Bounding an observable with 2-RDM conditions: 7 electrons in 6 orbitals of the radical C[AsH]

The radical CH₄As (SMILES C[AsH]). Bond lengths in Å: C–H3, C–H4 1.09. We keep 7 electrons in 6 delocalized ROHF/def2-SVP orbitals of the doublet, named by their main parts, and freeze the other 36. Filled in the mean field: 1 = σ(C–H3) + σ(C–H4), 2 = σ(C–H3) − σ(C–H4), 3 = sp(As). Half filled: 4 = p(As). Empty: 5 = σ*(C–H3) + σ*(C–H4), 6 = σ*(C–H3) − σ*(C–H4).

H = Σ h_pq E_pq + ½ Σ (pq|rs)(E_pq E_rs − δ_qr E_ps), where E_pq = a_p†a_q + b_p†b_q, and a and b annihilate up and down electrons. Our bounds are for this finite model, defined by these rounded integrals, with h_pq = h_qp, (pq|rs) = (qp|rs) = (rs|pq) and all others zero. Repulsion integrals under 5 were replaced by their mean field. All energies are in millihartree.
h11 = −2864, h22 = −2608, h33 = −2146, h44 = −1872, h55 = −1890, h66 = −1876, h13 = −21, h15 = −263, h24 = 37, h26 = −183, h35 = −22, h46 = −21
(11|11) = 600, (11|22) = 525, (11|33) = 187, (11|44) = 213, (11|55) = 556, (11|66) = 511, (22|22) = 518, (22|33) = 196, (22|44) = 222, (22|55) = 499, (22|66) = 512, (33|33) = 480, (33|44) = 379, (33|55) = 183, (33|66) = 197, (44|44) = 385, (44|55) = 208, (44|66) = 221, (55|55) = 553, (55|66) = 505, (66|66) = 542
(12|12) = 139, (14|14) = 5, (15|15) = 111, (16|16) = 51, (24|24) = 9, (25|25) = 64, (26|26) = 111, (34|34) = 71, (56|56) = 100
(11|13) = 26, (11|15) = 85, (11|24) = −42, (11|26) = 19, (11|46) = 16, (22|13) = 19, (22|15) = 42, (22|24) = −36, (22|26) = 39, (22|46) = 14, (33|13) = −21, (33|15) = 13, (33|24) = 21, (33|26) = 23, (33|35) = 11, (33|46) = −16, (44|13) = −14, (44|15) = 13, (44|24) = 22, (44|26) = 22, (44|35) = 6, (44|46) = −14, (55|13) = 23, (55|15) = 73, (55|24) = −39, (55|26) = 15, (55|46) = 16, (66|13) = 18, (66|15) = 46, (66|24) = −35, (66|26) = 58, (66|46) = 13
(12|14) = −23, (12|16) = −38, (12|23) = 10, (12|25) = −55, (12|34) = 6, (12|36) = −7, (12|45) = 10, (12|56) = 105, (13|24) = −5, (14|16) = 8, (14|25) = 10, (14|34) = −6, (14|56) = −18, (15|26) = 78, (15|35) = 8, (15|46) = −10, (16|25) = 52, (16|45) = −10, (16|56) = −45, (23|25) = −5, (23|34) = 6, (23|56) = 8, (24|26) = 5, (25|34) = −5, (25|36) = 5, (25|45) = −11, (25|56) = −59, (26|35) = 6, (26|46) = −13, (34|36) = −6, (36|56) = −7, (45|56) = 11

We want two-sided bounds on A = n6, the number of electrons in orbital 6, in the lowest doublet. Which conditions matter for it? The variational 2-RDM (two-electron reduced density matrix) lower bound, or bootstrap, is a semidefinite program. Its unknowns are the one- and two-body moments (expectation values), and it minimizes ⟨H⟩ under conditions that the true state meets. The moments that it finds, the minimizer, need not be those of any state. They can be taken real, and averaged over spin rotations and the changes of orbitals' signs that leave H unchanged. For an open shell, averaging over rotations makes the program smaller but the bound weaker. We start with the sum rules ⟨N⟩ = 7, ⟨E_pq N⟩ = 7⟨E_pq⟩ and ⟨S²⟩ = ¾, and with ⟨O†O⟩ ≥ 0 for every O that removes two electrons (the P condition), adds two (Q) or moves one (G). To bound A, we minimize ⟨A⟩ or ⟨−A⟩ instead, with the ceiling ⟨H⟩ ≤ −10642.74, which is just above the energy of the trial state. At each step we try further conditions, going on to larger ones, up to a limit, if none gains much. We shortlist them by their results, and from that list keep the cheapest that narrows the range at least nine tenths as much as the best. Tables also give the gain in the energy bound.

For orbital 1, say, α1 = a1†a1, β1 = b1†b1, α1′ = 1 − α1, n1 = E11, m1 = 2 − n1, S1 is its spin, and s1 and d1 project on single and double occupation. A configuration lists the number of electrons in each orbital. We compare with a trial state, here the lowest doublet eigenvector, at −10642.745. Its main configurations, with their weights rounded down, are 222100 98.2%, 112111 0.64%, 202102 0.46%, 022120 0.32%, 202120 0.15%, 022102 0.06%. Numbers are computed in floating point unless they are called proved. Proved bounds are rounded outwards. Unproved energies and gains can be off by 1 in their last digit, as we round them so that they add up. Working uses the printed numbers, an expectation value given without working uses the unrounded moments, and a 0 may be a small number rounded.

The trial state has ⟨A⟩ = 0.01769. Adding λA to H, made Hermitian, would change its energy by λ⟨A⟩ − ½χλ² to second order, with χ = 0.0344 per hartree. So actual states with a small extra energy g can shift ⟨A⟩ by about √(2χg). P, Q and G bound the energy by −10644.235, which is g = 1.495 below the ceiling, and that suggests a range of ±0.01014. Diagonalizing H + λA for all λ shows that actual doublet states within that g shift it by −0.00857 and +0.01177 at most.

Step 1. The range is 0.01028 to 0.03156, a width of 0.02128. We always look at the end that is further from the trial state's value. Here that is the upper end, the minimizer of ⟨−A⟩. We show a few of the moments, rounded, in units of 10⁻⁴. We mostly pick ones that differ a lot from the trial state's, or that A or a test below depends on.
moment | meaning | trial state | minimizer
d5 | orbital 5 doubly occupied | 50 | 67
d6 | orbital 6 doubly occupied | 55 | 110
n6 | electrons in orbital 6 | 177 | 316
S4·S6 | spin correlation of p(As) and orbital 6 | 0 | −99
S5·S6 | spin correlation of orbital 5 and orbital 6 | −48 | −55
E62² | a pair from orbital 2 to orbital 6 | −1367 | −1940
E12E65 | electrons from orbital 2 to orbital 1 and from orbital 5 to orbital 6 | −202 | −291
Against the trial state, the minimizer changes the terms of H that move no electrons by +14.15. Among the others, it saves most on moving a pair from orbital 2 to orbital 6 (−6.36), then two electrons from orbitals 1 and 2 to orbitals 5 and 6 (−2.34), then a pair from orbital 1 to orbital 5 (−2.19).

To find the numbered tests, we scan thousands of simple inequalities at the minimizer, and pick a few that it breaks, favouring short ones with a large estimated gain.

Erdahl's T2 condition is ⟨O†O + OO†⟩ ≥ 0 for any sum O of products of a creator followed by two annihilators. The three-body terms cancel.
(1) This tests the amplitude for moving two electrons from orbitals 2 and 5 to orbitals 1 and 6 with the T2 operators u = b5†a2a5 and v = b5†a1a6, writing (u,v) for ⟨u†v + vu†⟩.
(u,u) = ⟨α2α5β5′ + α2′α5′β5⟩ = ⟨α5 − α2′α5 + α2′β5 − α5β5⟩ = 97 − 44 + 47 − 67 = 33
(v,v) = ⟨α1β5′α6 + α1′β5α6′⟩ = ⟨α6 + α1′β5 − α1′α6 − β5α6⟩ = 158 + 67 − 38 − 50 = 137
(u,v) = ⟨a1†a6†a5a2⟩ = −79
For O = 2u + v, (O,O) = 4(33) + 137 + 4(−79) = −47, which is impossible. The trial state gives 16.

(2) The spin of orbital 6 can't pair fully with p(As) and orbital 5 at once. They have spin j ≤ 1, and its product with a spin ½ is at least −(j + 1)/2. So S6·(S4 + S5) ≥ −s6.
⟨s6 + S4·S6 + S5·S6⟩ = 95 + (−99) + (−55) = −59, which is impossible. The trial state gives 19.5.

(3) The spin of orbital 6 can couple to orbital 5 only while that holds one electron, and S5·S6 is −¾ in a singlet and ¼ in a triplet. So S5·S6 ≥ −¾ s5.
⟨¾ s5 + S5·S6⟩ = ¾(60) + (−55) = −10, which is impossible. The trial state gives 3.3.

T1 is like T2, but for products of three annihilators. Braces limit O to some orbitals. Three sets in braces give the orbitals for each of O's three factors. We can ask that a few orbitals have a positive reduced density matrix, with only the electron numbers and spins that the other orbitals can complete. Its higher moments are new unknowns, shared with any other condition on those orbitals. The Brillouin conditions are ⟨[H, E_pq]⟩ = 0, which holds in any eigenstate.
A condition's cost is its number of Lagrange multipliers: one for an equation or inequality, and r(r + 1)/2 for each spin block with r rows, which makes 2034 for P, Q and G.
To search for good orbitals for a type of condition, we estimate the gains of many choices for the end that we look at, solve with up to three of the most promising, and list the best for that end. Other candidates may just take the orbitals of a numbered test. In all we solve with 13 conditions, and list 10.
condition | cost | energy gain | least ⟨A⟩ | greatest ⟨A⟩ | width
(3) alone | 1 | 0.018 | 0.01028 | 0.03126 | 0.02098
(1) alone | 1 | 0.122 | 0.01029 | 0.03058 | 0.02029
Brillouin conditions | 15 | 0.000 | 0.01028 | 0.03156 | 0.02128
density matrix of {5,6} | 15 | 0.018 | 0.01028 | 0.03126 | 0.02098
T2 on {5}†{1,5}{2,6} | 46 | 0.182 | 0.01032 | 0.03030 | 0.01998
T2 on {5}†{1,2}{5,6} | 46 | 0.180 | 0.01032 | 0.03036 | 0.02004
(2) for every choice of orbitals | 60 | 0.022 | 0.01031 | 0.03145 | 0.02114
density matrix of {4,5,6} | 104 | 0.064 | 0.01041 | 0.03101 | 0.02060
density matrices of {1,5,6} and {2,5,6} | 208 | 0.359 | 0.01087 | 0.02874 | 0.01787
T1 on {1,2,5,6} | 220 | 0.748 | 0.01168 | 0.02655 | 0.01487
The Brillouin conditions close 0% of the energy gap, and 0% of the range. We keep T1 on {1,2,5,6}.

Step 2. We look at the upper end, the minimizer of ⟨−A⟩.
moment | meaning | trial state | minimizer
n6 | electrons in orbital 6 | 177 | 265
m2n6 | holes in orbital 2 times electrons in orbital 6 | 259 | 419
S4·S5 | spin correlation of p(As) and orbital 5 | 0 | 39
S4·S6 | spin correlation of p(As) and orbital 6 | 0 | −65
E62² | a pair from orbital 2 to orbital 6 | −1367 | −1753

(4) This tests the amplitude for moving two electrons from orbitals 1 and 5 to orbitals 2 and 6 with the T1 operators u = a1b4a5, v = a2a4b4 and w = a2b4a6.
(u,u) = ⟨α1β4α5 + α1′β4′α5′⟩ = ⟨α1′ − α1′β4 − α1′α5 + β4α5⟩ = 86 − 53 − 63 + 35 = 5
(v,v) = ⟨α2α4β4 + α2′α4′β4′⟩ = ⟨α2′ − α2′α4 − α2′β4 + α4β4⟩ = 140 − 69 − 78 + 15 = 8
(w,w) = ⟨α2β4α6 + α2′β4′α6′⟩ = ⟨α2′ − α2′β4 − α2′α6 + β4α6⟩ = 140 − 78 − 108 + 88 = 42
(u,v) = ⟨−a1†a5†a4a2⟩ = 1
(u,w) = ⟨a2†a6†a5a1⟩ = −26
(v,w) = ⟨a6†a4α2′ − a6†a4β4⟩ = 8 − 27 = −19
For O = u + v + w, (O,O) = 5 + 8 + 42 + 2(1) + 2(−26) + 2(−19) = −33, which is impossible. The trial state gives 5.

(5) W = S5·S6 − S4·S5 vanishes unless orbital 5 has an unpaired electron. If only orbital 6 has one too, W ≥ −¾, and if only 4 has, W ≥ −¼. If both have, W is 0 in the quartet and ±½√3 in the doublets. So, rounding down, W ≥ −⅞ s5.
⟨⅞ s5 + S5·S6 − S4·S5⟩ = ⅞(74) + (−55) − 39 = −29.25, which is impossible. The trial state gives 11.7.

Doublet or quartet limits O to that spin.
We solve with 16 conditions, and list 9.
condition | cost | energy gain | least ⟨A⟩ | greatest ⟨A⟩ | width
(5) alone | 1 | 0.024 | 0.01176 | 0.02637 | 0.01461
(4) with any coefficients | 6 | 0.071 | 0.01188 | 0.02588 | 0.01400
Brillouin conditions | 15 | 0.002 | 0.01170 | 0.02652 | 0.01482
quartet T2 on {1,2,4,5}†{1,5}{2,5} | 78 | 0.036 | 0.01177 | 0.02607 | 0.01430
density matrix of {4,5,6} | 104 | 0.062 | 0.01190 | 0.02605 | 0.01415
T1 on {1,2,4,5} | 220 | 0.026 | 0.01176 | 0.02633 | 0.01457
density matrices of {1,2,5}, {1,5,6} and {4,5,6} | 312 | 0.121 | 0.01212 | 0.02555 | 0.01343
quartet T2 on {1,3,4,5,6}†{1,5,6}{2,5,6} | 465 | 0.185 | 0.01227 | 0.02499 | 0.01272
T2 on {1,4,6}†{2,5}{1,3,6} | 837 | 0.130 | 0.01204 | 0.02548 | 0.01344
We keep quartet T2 on {1,3,4,5,6}†{1,5,6}{2,5,6}.

Step 3. We look at the upper end, the minimizer of ⟨−A⟩. The unit is now 10⁻⁵.
moment | meaning | trial state | minimizer
n6 | electrons in orbital 6 | 1769 | 2499
S1·S4 | spin correlation of orbital 1 and p(As) | 1 | 214
S2·S4 | spin correlation of orbital 2 and p(As) | −1 | 119
E62² | a pair from orbital 2 to orbital 6 | −13665 | −17074
E51E62 | electrons from orbital 1 to orbital 5 and from orbital 2 to orbital 6 | −10411 | −11175

(6) Let T = S1 + S2, the spin of orbitals 1 and 2, and R = S − T. They must couple to spin ½, so T·S = ½(S² + T² − R²) is 0 if T² = 0, and otherwise has these ranges: T² = ¾, −¼ to ¾; T² = 2, −½ to 1. So T² − T·S ≥ 0.
⟨T·R⟩ = ⟨S1·S3 + S1·S4 + S1·S5 + S1·S6 + S2·S3 + S2·S4 + S2·S5 + S2·S6⟩ = −4 + 214 + (−113) + 94 + (−6) + 119 + 79 + (−105) = 278
With T·S = T² + T·R, ⟨T² − T·S⟩ = ⟨−T·R⟩ = −278, which is impossible. The trial state gives 59.

(7) While p(As) holds one electron, the other orbitals have spin 0 or 1, to make ½ in all. Then S4·S = ½(S² + S4² − (S − S4)²) is ¾ or −¼. So S4·S ≤ ¾ s4.
⟨S4·S⟩ = ⟨¾ s4 + S1·S4 + S2·S4 + S3·S4 + S4·S5 + S4·S6⟩ = ¾(99894) + 214 + 119 + 0 + (−140) + (−175) = 74938.5
⟨¾ s4 − S4·S⟩ = ¾(99894) − 74938.5 = −18, which is impossible. The trial state gives 0.1.

A triangle inequality says that the probabilities of an occupation pattern on three spin orbitals and of its opposite have a nonnegative sum.
We solve with 20 conditions, and list 10. From a long list like this one we also drop some at random, but never the best of all for that end.
condition | cost | energy gain | least ⟨A⟩ | greatest ⟨A⟩ | width
(7) alone | 1 | 0.002 | 0.01228 | 0.02496 | 0.01268
(6) alone | 1 | 0.006 | 0.01228 | 0.02497 | 0.01269
Brillouin conditions | 15 | 0.007 | 0.01229 | 0.02496 | 0.01267
T2 on {4}†{1,2}{5,6} | 46 | 0.006 | 0.01228 | 0.02496 | 0.01268
T1 on {1,3,5,6} | 220 | 0.006 | 0.01228 | 0.02490 | 0.01262
all triangle inequalities | 440 | 0.000 | 0.01227 | 0.02499 | 0.01272
density matrix of {1,2,4,5} | 846 | 0.120 | 0.01283 | 0.02408 | 0.01125
T1 on {1,2,4,5,6} | 875 | 0.202 | 0.01321 | 0.02322 | 0.01001
T2 on {1,2,4,6}†{5,6}{1,2,6} | 1200 | 0.048 | 0.01243 | 0.02456 | 0.01213
quartet T2 on {1,2,3,5,6}†{1,4,5,6}{2,4,5,6} | 1275 | 0.155 | 0.01296 | 0.02376 | 0.01080
We keep T1 on {1,2,4,5,6}.

Step 4. We look at the upper end, the minimizer of ⟨−A⟩.
moment | meaning | trial state | minimizer
m2 | holes in orbital 2 | 1956 | 2469
n6 | electrons in orbital 6 | 1769 | 2322
m1n5 | holes in orbital 1 times electrons in orbital 5 | 2017 | 2231
m2n5 | holes in orbital 2 times electrons in orbital 5 | 1330 | 1499
E62² | a pair from orbital 2 to orbital 6 | −13665 | −16182

(8) This tests the amplitude for moving an electron from orbital 1 to sp(As) with the T1 operators u = a1a2a5, v = a2a3a5 and w = a2a4a6.
(u,u) = ⟨α1α2α5 + α1′α2′α5′⟩ = ⟨α5 + α1′α2′ − α1′α5 − α2′α5⟩ = 916 + 33 − 596 − 347 = 6
(v,v) = ⟨α2α3α5 + α2′α3′α5′⟩ = ⟨α5 + α2′α3′ − α2′α5 − α3′α5⟩ = 916 + 10 − 347 − 20 = 559
(w,w) = ⟨α2α4α6 + α2′α4′α6′⟩ = ⟨α2′ − α2′α4 − α2′α6 + α4α6⟩ = 1235 − 626 − 924 + 570 = 255
(u,v) = ⟨a3†a1α2′ − a3†a1α5⟩ = 0 − (−63) = 63
(u,w) = ⟨−a4†a6†a5a1⟩ = −29
(v,w) = ⟨a4†a6†a5a3⟩ = 27
For O = 9u − v + w, (O,O) = 81(6) + 559 + 255 − 18(63) + 18(−29) − 2(27) = −410, which is impossible. The trial state gives 355.

T2′ extends T2 by letting each of its two squares add its own single annihilators, on any of the same orbitals, to O.
We solve with 34 conditions, and list 10.
condition | cost | energy gain | least ⟨A⟩ | greatest ⟨A⟩ | width
(8) alone | 1 | 0.001 | 0.01322 | 0.02320 | 0.00998
Brillouin conditions | 15 | 0.011 | 0.01326 | 0.02311 | 0.00985
T1 on {2}{5,6}{1,3,4} | 99 | 0.001 | 0.01322 | 0.02320 | 0.00998
doublet T1 on {1,2}{1,2,5}{2,3,4,5,6} | 528 | 0.029 | 0.01335 | 0.02300 | 0.00965
T2 on {4,5,6}†{5,6}{1,3,5} | 681 | 0.004 | 0.01322 | 0.02312 | 0.00990
quartet T2 on {1,2,4,5,6} | 1275 | 0.035 | 0.01342 | 0.02293 | 0.00951
doublet T1 | 2485 | 0.141 | 0.01412 | 0.02196 | 0.00784
all of T1 | 2695 | 0.147 | 0.01425 | 0.02195 | 0.00770
T2′ on {1,3,5,6} | 2928 | 0.015 | 0.01328 | 0.02309 | 0.00981
T2 on {1,2,3,4,5,6}†{1,2,3,6}{1,2,5,6} | 11421 | 0.129 | 0.01407 | 0.02214 | 0.00807
We keep doublet T1.

For comparison, we add whole conditions to P, Q and G in place of ours.
condition | cost | energy gap | width | width with the Brillouin conditions too
all of T1 | 2695 | 0.209 | 0.00772 | 0.00772
all of T2′ | 30201 | 0.016 | 0.00242 | 0.00242

For the member of the multiplet with Sz = S, which S₊ annihilates, instead of the average over rotations, P, Q and G alone would cost 5772 and leave an energy gap of 1.140.

For the conditions that we kept, the Lagrange multipliers write A and −A as constants plus terms with nonnegative expectation values (sum-of-squares certificates, too long to print). Rounding them and the trial state, checking in exact arithmetic and rounding the result outwards proves 0.01412 ≤ ⟨A⟩ ≤ 0.02196.